Ten spin-polarized electrons on Haldane's sphere at 2l = 22 with V₁, V₃ and V₅ repulsion

N = 10 spin-polarized electrons share the 23 orbitals of one Landau level on a sphere, a finite shell with l = 11. That is one flux quantum above the value 2l = (5/2) N − 4 of Jain's ν = 2/5 state. With n_m the number of pairs of angular momentum 2l − m (m odd), and Haldane's pseudopotentials V_m as coefficients,
H = n₁ + 0.5 n₃ + 0.25 n₅.
Bound the ground-state energy E.

Bounds are rounded outwards (lower ones down, upper ones up), and the certificate's constant down. Gaps come from the printed numbers, and the shares of the excess are rounded to sum to 100%.

The 11 numbers n_m ≥ 0 sum to 45. Spread evenly over the pair states they give 12.67, the mean energy of all 1,144,066 states. The occupations 11000000111111000000011 of the L_z orbitals give E ≤ 10.10. An unrestricted determinant (0.1 s) gives E ≤ 9.90. The best vector in 27,718 occupation states (4 s) gives E ≤ 9.34. Gaps to the best upper bound are given as shares of the 3.33 gained below that mean.

Minimizing ⟨H⟩ over mean n_m, under conditions that every state obeys, bounds E from below. The rank-k density multipole has the square G_k = 10 + 2 Σ R_k(m) n_m ≥ 0, where the 6j symbol in R_k(m) = 23(−1)^m{11 11 22−m; 11 11 k} makes it a polynomial in x = (22 − m)(23 − m)/264 − 1: R₁ = x, R₂ = (264 x² + x − 88)/175.
The G_k with k ≤ 1 leave the bound at the trivial 0.
With G₁ and G₂ alone, the minimum 6.81 has n₃ ≈ 13.63, n₇ ≈ 22.35 and n₂₁ ≈ 9.02, where R₂ ≈ −0.209, −0.491, 0.977 and G₁ = G₂ = 0. Dually, with rounded multipliers, every V_m ≥ 0.2789 + 0.7109 R₁ + 0.4365 R₂, and Σ R_k n_m ≥ −5, so E ≥ 45·0.2789 − 5·1.1474 ≥ 6.81.
With G₁, …, G₃ alone, the minimum 7.02 has n₁ ≈ 6.00, n₃ ≈ 2.04, n₇ ≈ 29.14 and n₂₁ ≈ 7.81, where R₃ ≈ −0.054, −0.455, 0.127, −0.955 and G₁ = G₂ = G₃ = 0. Dually, again with rounded multipliers, every V_m ≥ 0.2923 + 0.7270 R₁ + 0.4687 R₂ + 0.0303 R₃, so E ≥ 45·0.2923 − 5·1.2260 ≥ 7.02.
With G₁, …, G₅ alone, the minimum 7.36 has n₁ ≈ 4.21, n₃ ≈ 6.31, n₇ ≈ 24.99, n₁₇ ≈ 5.81 and n₁₉ ≈ 3.67, where R₅ ≈ −0.463, 0.173, −0.139, 0.143, −0.406 and G₁ = G₂ = G₃ = G₅ = 0.
With G₁, …, G₆ alone, the minimum 7.48 has n₁ ≈ 3.79, n₃ ≈ 7.37, n₇ ≈ 23.68, n₁₅ ≈ 4.89, n₁₇ ≈ 1.33 and n₂₁ ≈ 3.92, where R₆ ≈ −0.443, 0.356, −0.295, −0.369, −0.333, 0.841 and G₁ = G₂ = G₃ = G₅ = G₆ = 0.
Each row gives the bound, and the multipole that its minimum violates most, both from unrounded n_m.
conditions | E ≥ | gap | worst multipole | time
G_k, k ≤ 1 | 0.00 | 280% | G₂ = −33 | <1 ms
G_k, k ≤ 2 | 6.81 | 76% | G₃ = −14 | <1 ms
G_k, k ≤ 3 | 7.02 | 70% | G₅ = −17 | <1 ms
G_k, k ≤ 4 | 7.02 | 70% | G₅ = −17 | 1 ms
G_k, k ≤ 5 | 7.36 | 59% | G₁₀ = −12 | 1 ms
G_k, k ≤ 6 | 7.48 | 56% | G₉ = −6.8 | 2 ms
G_k, k ≤ 8 | 7.48 | 56% | G₉ = −6.8 | 3 ms
G_k, k ≤ 10 | 7.73 | 48% | G₁₅ = −5.3 | 3 ms
G_k, k ≤ 12 | 7.73 | 48% | G₁₅ = −5.3 | 3 ms
G_k, k ≤ 16 | 7.91 | 43% | G₁₇ = −1.0 | 3 ms
G_k, k ≤ 20 | 7.94 | 42% | all ≥ 0 | 5 ms

A rounded certificate for the full linear program subtracts
0.347 G₁ + 0.214 G₂ + 0.034 G₃ + 0.006 G₅ + 0.023 G₉ + 0.028 G₁₀ + 0.067 G₁₅ + 0.025 G₁₆ + 0.029 G₁₇
from H, leaving the constant −7.7300 and pair energies ≥ 0.3478. So E ≥ 45·0.3478 − 7.7300 ≥ 7.92. The best trial state's excess of 1.42 over that sits, by unrounded values, in G₁₅ (22%), G₂ (16%), G₃ (10%), G₁₀ (10%), G₁₇ (10%) and n₁₃ (10%), with the other 22% in smaller terms. The unrounded certificate, which isn't printed, proves the stronger 7.94.

For cubic O, O†O + OO† has no three-body part, so it constrains the n_m too. Its positivity for O = a†a†a† (T1: 29 blocks up to 4×4, 60 ms) gives 8.25 (gap 33%). Adding O = a†a†a (T2: 33 blocks up to 11×11, 0.1 s) gives 8.98 (gap 11%). In all, 8.98 ≤ E ≤ 9.34, with the lower bound from the run with T2, whose own certificate isn't printed.

The mean n_m for m ≤ 19 at each optimum, and the structure factor from all the unrounded n_m (uncertified):
m | x | spread evenly | linear program | + T1, T2 | best trial
1 | 0.75 | 7.65 | 3.73 | 3.71 | 3.63
3 | 0.44 | 6.94 | 6.93 | 7.71 | 8.20
5 | 0.16 | 6.23 | 2.98 | 5.71 | 6.40
7 | −0.09 | 5.51 | 18.08 | 10.15 | 7.77
9 | −0.31 | 4.80 | 3.74 | 5.31 | 5.46
11 | −0.50 | 4.09 | 0.11 | 2.92 | 3.38
13 | −0.66 | 3.38 | 0 | 1.64 | 2.81
15 | −0.79 | 2.67 | 3.32 | 2.40 | 2.81
17 | −0.89 | 1.96 | 0.90 | 2.64 | 2.44
19 | −0.95 | 1.25 | 3.29 | 1.92 | 1.52
G_k/10 for k = 1, …, 12, linear program: 0, 0, 0, 2.52, 0, 0.29, 1.39, 1.70, 0, 0, 0.63, 1.26.
+ T1, T2: 0.00, 0.08, 0.32, 1.53, 0.59, 0.72, 1.21, 0.90, 0.53, 0.38, 0.55, 0.82.
Best trial: 0.002, 0.10, 0.44, 1.12, 0.89, 0.84, 1.10, 0.79, 0.57, 0.49, 0.56, 0.62.

With the same H and other fluxes:
2l | E ≥ | E ≤
20 | 10.46 | 10.70
21 | 9.69 | 9.94
22 | 8.98 | 9.34
23 | 8.33 | 8.65
The cusp E(21) + E(23) − 2E(22) lies between −0.66 and 0.63, which leaves its sign open.